Rydberg blockade on a 20-site patch of the honeycomb lattice, at detuning Δ = 1

20 atoms sit on a triangular grid of spacing 1 (dots are empty):
   .   1   2   .   .   .
 .   3   .   4   .   .
   .   5   6   .   .   .
 7   8   .   9  10   .
   .  11  12   .  13   .
 .  14   .  15  16   .
   .  17  18   .  19  20
A radius of 1.9 blockades 57 pairs. No such pair may be doubly excited. In units of half the Rabi frequency, H = −Σ σˣᵢ − Δk on the allowed configurations, where k counts excited atoms and Δ = 1. Bound the lowest energy E₀.

Bounds, including those on Hψ/ψ, ⟨k⟩ and the cliques' levels, are rounded outwards (lower ones down, upper ones up). Widths come from the printed bounds.

Keeping the blockade only inside the cliques {1,2,4}, {3}, {5,7,8,11}, {6,9,10,12}, {13,15,16,19}, {14,17,18}, {20} enlarges the space, which can only lower the energy. Each clique is then a superatom whose drive grows as √size, with lowest level −(1 + √(1 + 4×4))/2 > −2.562, −(1 + √(1 + 4×3))/2 > −2.303 and −(1 + √(1 + 4×1))/2 > −1.619, so E₀ ≥ −3×2.562 − 2×2.303 − 2×1.619 = −15.53.

Off-diagonal elements are ≤ 0, so E₀ ≥ min Hψ/ψ for any ψ > 0 (Barta). The N(k) configurations with k excitations leave at most F(k) atoms free to be excited. Take ψ = 0.79ᵏ. Then Hψ/ψ (last column) is lowest for an excited set that leaves the most free:
k | N | such a set | its free atoms | F | −k/0.79 − k − 0.79F ≥
0 | 1 | {} | {1…20} | 20 | −15.8
1 | 20 | {20} | {1…15,17,18} | 17 | −15.7
2 | 133 | {7,20} | {1,2,3,4,6,9,10,12,13,14,15,17,18} | 13 | −14.81
3 | 370 | {3,4,7} | {10,12…20} | 10 | −14.7
4 | 452 | {3,4,7,20} | {10,12,13,14,15,17,18} | 7 | −14.6
5 | 233 | {3,4,7,10,20} | {14,15,17,18} | 4 | −14.49
6 | 36 | {3,4,7,10,14,15} | {20} | 1 | −14.39
7 | 2 | {3,4,7,10,14,15,20} | {} | 0 | −15.87
So this ψ gives E₀ ≥ −15.87. From above, ψ = 0.8ᵏ weights the rows by N×0.64ᵏ ≈ 1, 12.8, 54.5, 97.0, 75.8, 25.0, 2.47, 0.0880. The unrounded weights give ⟨k⟩ ≥ 3.188, so E₀ ≤ −(1 + 2/0.8)⟨k⟩ ≤ −11.15.

Now let ψ be any function of k. Barta gives E₀ ≥ −14.62 if every ratio r(k) = ψ(k+1)/ψ(k) has F(k)r(k) ≤ 14.62 − k − k/r(k−1). Rounding each down:
  r(0) = 14.62/20 → 0.731
  r(1) = (14.62 − 1 − 1/0.731)/17 → 0.72
  r(2) = (14.62 − 2 − 2/0.72)/13 → 0.757
  r(3) = (14.62 − 3 − 3/0.757)/10 → 0.765
  r(4) = (14.62 − 4 − 4/0.765)/7 → 0.77
  r(5) = (14.62 − 5 − 5/0.77)/4 → 0.781
  r(6) = (14.62 − 6 − 6/0.781)/1 → 0.937
and finally 14.62 − 7 − 7/0.937 ≈ 0.15 ≥ 0. This is a tridiagonal eigenproblem with squared off-diagonals (k+1)F(k) = 20, 34, 39, 40, 35, 24, 7. Rayleigh's upper bound replaces F(k) by its mean (k+1)N(k+1)/N(k), giving 20, 2²×133/20 ≈ 26.6, 3²×370/133 ≈ 25.0, 4²×452/370 ≈ 19.5, 5²×233/452 ≈ 12.9, 6²×36/233 ≈ 5.56, 7²×2/36 ≈ 2.72.

Barta's and Rayleigh's bounds, each optimized separately, with parameters counted after symmetry and widths relative to the 4.9797 that driving provably gains below −7:
  ψ(k), from the two tridiagonal eigenvalues (7 parameters): [−14.6152, −11.2532], 68%
  a factor per excited atom (20 parameters, 0.1 s): [−14.4715, −11.8246], 53%
  × a function of k (26 parameters, 0.1 s): [−13.5398, −11.8551], 34%
  × a factor per free atom (44 parameters, 0.6 s): [−12.3049, −11.9638], 6.8%
  × pair factors at distance 2 in the blockade graph (111 parameters, 3 s): [−12.1556, −11.9715], 3.7%
  eigenvector (all 1247 configurations): [−11.9798, −11.9797]

Eigenvectors also give E₀ ≥ −11.0453 at Δ = 0.75 and −13.0562 at 1.25. By concavity in Δ, the ground state's ⟨k⟩ lies between 4(11.9797 − 11.0453) = 3.7376 and 4(13.0562 − 11.9797) = 4.306.